Counting the levels of a Navarro–Frenk–White halo

In the continuum in three dimensions, H = −½∇² + V(r) (ħ = 1, unit mass), with V(r) = −200 ln(1 + r)/r. For E = −115, −126 and −140, limit the number N(ℓ) of levels below E with angular momentum ℓ, and the total Σ(2ℓ + 1)N(ℓ).

Limits and their constants are rounded outwards to the digits shown (lower ones down, upper ones up), before being turned into whole counts. The tables' limits and the percentages come from the printed numbers.

In t = ln r, N(ℓ) counts the levels of −d²/dt² − q below −λ², where λ = ℓ + ½ and q = r²(E − V)/0.5. At E = −115, q = 400r ln(1 + r) − 230r², which peaks at r ≈ 1.1 and vanishes at 1.78. As q ≤ 48.16 ≤ 7.5², only ℓ ≤ 6 can count (Hardy). Each nodal interval needs its own share of ∫q₊^p dt, where q₊ = max(q, 0) (Bargmann for p = 1, otherwise Glaser–Martin–Grosse–Thirring):
∫q₊ dt ≈ 60.6005, times 1/2, gives N ≤ 30.31/λ
∫q₊² dt ≈ 1996.5, times 3/16, gives N ≤ 374.4/λ³
∫q₊⁴ dt ≈ 3221000, times 945/8192, gives N ≤ 371600/λ⁷
∫√q₊ dt ≈ 13.177, times 2/π, gives N ≤ 8.39, as V is monotonic (Calogero–Cohn)
Solvable wells in t, with y ∝ r^b, give both limits. Morse's c + A(2y − y²) has ⌈(√A − √(λ² − c))/|b| − ½⌉ levels. Pöschl and Teller's c + Ay/(1 + y)² has ⌈(√(A + b²/4) − 2√(λ² − c))/b − ½⌉ levels. A negative count means none. Interval arithmetic proves:
(a) Aimed at ℓ = 0, y = (r/1.1)^(3/2) allows q ≥ −1.7 + 47(2y − y²), so N ≥ ⌈4.070 − 2√(λ² + 1.7)/3⌉.
(b) Aimed at ℓ = 4, y = (r/0.98)⁴ allows q ≤ 13.64 + 168y/(1 + y)², so N ≤ ⌈2.779 − √(λ² − 13.64)/2⌉ for λ² > 13.64.
(c) Aimed at ℓ = 0, y = (r/0.8)^(5/2) allows q ≤ 0.21 + 252y/(1 + y)², so N ≤ ⌈5.870 − 4√(λ² − 0.21)/5⌉.
The table has the three integral limits that depend on λ, which are to be rounded down, and the lettered ones, which are to be rounded up. Then come the range that all the limits prove, Calogero and Cohn's included, and the true N from a validated node count.
ℓ | p=1 | p=2 | p=4 | (a) | (b) | (c) | proved | N
0 | 60.7 | 3000 | 47600000 | 3.13 | none | 5.71 | 4–6 | 4
1 | 20.3 | 111 | 21800 | 2.74 | none | 4.73 | 3–5 | 3
2 | 12.2 | 23.97 | 609 | 2.19 | none | 3.91 | 3–4 | 3
3 | 8.66 | 8.74 | 57.8 | 1.58 | none | 3.10 | 2–4 | 2
4 | 6.74 | 4.11 | 9.95 | 0.94 | 1.50 | 2.29 | 1–2 | 2
5 | 5.52 | 2.26 | 2.45 | 0.30 | 0.75 | 1.49 | 1 | 1
6 | 4.67 | 1.37 | 0.76 | −0.35 | 0.11 | 0.69 | 0 | 0
The total, 71, is bracketed by 4 + 9 + 15 + 14 + 9 + 11 = 62 and 6 + 15 + 20 + 28 + 18 + 11 = 98. For ℓ ≤ 6, Bargmann alone allows 397, and all the integrals 186. Numerically, as λ rises from ½, N drops at λ ≈ 1.31, 3.02, 4.63 and 6.18. These have Σλ ≈ 15.14 and Σλ³ ≈ 365.1, which are 50% and 98% of their Lieb–Thirring limits, 30.31 and 374.4.

At E = −126, q = 400r ln(1 + r) − 252r², which peaks at r ≈ 0.86 and vanishes at 1.37. As q ≤ 27.1 ≤ 5.5², only ℓ ≤ 4 can count. The integrals are about 33.530, 620.62, 316830 and 9.7454, so N ≤ 16.77/λ, 116.4/λ³, 36550/λ⁷ and 6.21.
(a) Aimed at ℓ = 0, y = (r/0.86)^(3/2) allows q ≥ −1 + 26(2y − y²), so N ≥ ⌈2.899 − 2√(λ² + 1)/3⌉.
(b) Aimed at ℓ = 3, y = (r/0.78)⁴ allows q ≤ 8.2 + 88y/(1 + y)², so N ≤ ⌈1.898 − √(λ² − 8.2)/2⌉ for λ² > 8.2.
(c) Aimed at ℓ = 0, y = (r/0.64)^(5/2) allows q ≤ 0.13 + 136y/(1 + y)², so N ≤ ⌈4.192 − 4√(λ² − 0.13)/5⌉.
ℓ | p=1 | p=2 | p=4 | (a) | (b) | (c) | proved | N
0 | 33.6 | 932 | 4680000 | 2.15 | none | 3.92 | 3–4 | 3
1 | 11.2 | 34.5 | 2140 | 1.69 | none | 3.03 | 2–4 | 2
2 | 6.71 | 7.45 | 59.9 | 1.10 | none | 2.22 | 2–3 | 2
3 | 4.80 | 2.72 | 5.69 | 0.47 | 0.90 | 1.41 | 1 | 1
4 | 3.73 | 1.28 | 0.98 | −0.18 | 0.17 | 0.61 | 0 | 0
The total, 26, is bracketed by 3 + 6 + 10 + 7 = 26 and 4 + 12 + 15 + 7 = 38.

At E = −140, q = 400r ln(1 + r) − 280r², which peaks at r ≈ 0.61 and vanishes at 0.965. As q ≤ 12.02 ≤ 3.5², only ℓ ≤ 2 can count. The integrals are about 14.565, 119.26, 11950 and 6.3799, so N ≤ 7.283/λ, 22.37/λ³, 1379/λ⁷ and 4.07.
(a) Aimed at ℓ = 0, y = (r/0.61)^(3/2) allows q ≥ −0.7 + 12(2y − y²), so N ≥ ⌈1.809 − 2√(λ² + 0.7)/3⌉.
(b) Aimed at ℓ = 2, y = (r/0.57)⁴ allows q ≤ 4.01 + 34.8y/(1 + y)², so N ≤ ⌈1.058 − √(λ² − 4.01)/2⌉ for λ² > 4.01.
(c) Aimed at ℓ = 0, y = (r/0.49)^(5/2) allows q ≤ 0.11 + 56y/(1 + y)², so N ≤ ⌈2.535 − 4√(λ² − 0.11)/5⌉.
ℓ | p=1 | p=2 | p=4 | (a) | (b) | (c) | proved | N
0 | 14.6 | 179 | 177000 | 1.15 | none | 2.24 | 2–3 | 2
1 | 4.86 | 6.63 | 80.8 | 0.66 | none | 1.37 | 1–2 | 1
2 | 2.92 | 1.44 | 2.26 | 0.05 | 0.31 | 0.56 | 1 | 1
The total, 10, is bracketed by 2 + 3 + 5 = 10 and 3 + 6 + 5 = 14.